The mean square radius and mean inverse square radius of a valence electron in Hellmann's pseudopotential, for l = 1

One particle moves in the 3D continuum with H = −½∇² + V, where V = −1/r + exp(−r)/r. Its lowest state with angular momentum l = 1 is ψ, with energy E₀. Enclose the mean square radius ⟨r²⟩ and the mean inverse square radius ⟨1/r²⟩, using trial functions that are r exp(−κr) times a polynomial of n terms. Bounds are rounded outwards. Widths are taken from the printed bounds; other table entries, intermediate steps and diagnostics use unrounded values.

The bound τ is rounded up, except where it multiplies another number. The table's energies E and the margin after “within” are rounded up too.

The core term is positive, so V ≥ −1/r, and the second l = 1 level is at least that Coulomb problem's, β = −1/18.

Take the radial trial function φ = g = r exp(−3r/8). Averages over the density g²r² are [rᵏ exp(−μr)] = (81/8192)(k + 4)!/(3/4 + μ)^(k + 5). Hφ = hg, with h = −1/(4r) − 9/128 + exp(−r)/r. So E = [h] = −3/64 − 9/128 + 243/38416 = −34071/307328 ≈ −0.11086, and [h²] ≈ 3/1024 + 27/4096 + 81/16384 − 81/43904 − 0.0008895219 + 81/85184 ≈ 0.0126818, which before rounding leaves the variance σ² ≈ 0.00039137. By Temple and Eckart, φ's angle to ψ has tan θ ≤ τ = σ/(β − E) = 0.019783/0.055306 ≈ 0.35771.

A small angle alone does not bound an unbounded A. But expanding ⟨ψ|A|φ⟩ about either state shows that their means differ by at most τ(Δ + Δ_ψ), where Δ and Δ_ψ are the standard deviations of A in φ and ψ. For A = r², φ has ⟨A⟩ = 160/3 ≈ 53.33 and ⟨A²⟩ = 143360/27, so Δ = 49.65. The gap limits ψ's spread: Aψ's excited part has the energy ½⟨A′²⟩, so Δ_ψ² ≤ ⟨A′²⟩/(2(β − E)) = 36.16⟨r²⟩. The unknown X = ⟨r²⟩ then obeys X ≤ 71.09 + 2.151√X, so X ≤ 91.70. From below, A ≥ 0 is enough (Weinhold): ⟨A⟩ ≥ ⟨ψ|A|φ⟩²/53.33 ≥ (53.33 − 0.3577×49.65)²/(53.33(1 + τ²)) ≈ 21.03.

For A = 1/r², Hardy's inequality for l = 1 gives A ≤ 8T/9. For l = 1, the kinetic energy T obeys T/2 − 1/r ≥ −1/4, so T ≤ 2(H + 1/4). The error δ = φ − ψ cos θ has ‖δ‖² ≤ τ²/(1 + τ²) = 0.11344 and, by Temple, ⟨δ|H − E₀|δ⟩ = E − E₀ ≤ σ²/(β − E) = 0.00708. So ⟨δ|T|δ⟩ ≤ 2(0.00708 + 0.113×0.1391) < 0.0458. In φ, ⟨A⟩ = 3/64 ≈ 0.04688, and since √⟨A⟩ is a norm, cos θ √⟨A⟩ in ψ is within 0.202 of 0.2165. That gives [0.000, 0.198].

Each row takes the round κ with the least τ, in a range set by a numerical estimate of ⟨r⟩, with round coefficients up to n = 2 and Ritz vectors beyond, all evaluated in exact rationals. The times leave out the search:
n | κ | ms | E | σ | τ | ⟨r²⟩ in φ | in ψ | ⟨1/r²⟩ in φ | in ψ
1 | 3/8 | 0.4 | −0.110862 | 0.0198 | 0.358 | 53.33 | [21.0, 91.7] | 0.04688 | [0.000, 0.198]
2 | 3/5 | 0.7 | −0.112953 | 0.00645 | 0.113 | 33.24 | [26.9, 40.7] | 0.06458 | [0.035, 0.104]
3 | no smaller τ found | – | – | – | – | – | – | – | –
4 | 5/8 | 3 | −0.113339 | 0.000619 | 0.0108 | 37.73 | [37.0, 38.5] | 0.05935 | [0.0563, 0.0625]
6 | 3/5 | 6 | −0.113340 | 0.000445 | 0.00770 | 37.79 | [37.2, 38.4] | 0.05934 | [0.0571, 0.0616]
8 | 3/4 | 9 | −0.113340 | 0.000252 | 0.00437 | 37.79 | [37.49, 38.10] | 0.05934 | [0.0580, 0.0606]
12 | 4/5 | 13 | −0.113340 | 3.08×10⁻⁶ | 5.34×10⁻⁵ | 37.7921 | [37.7885, 37.7959] | 0.059339 | [0.059323, 0.059355]

The last intervals are 0.020% and 0.054% of their middles wide. Finite differences (uncertified) give ⟨r²⟩ = 37.79 and ⟨1/r²⟩ = 0.05934, and the rest of the spectrum from −0.052, so β keeps 94% of the gap. The worked φ's true tan θ is 0.19, against 0.36. For ⟨r²⟩, the true Δ_ψ is 33.4, against the last row's bound of 36.2.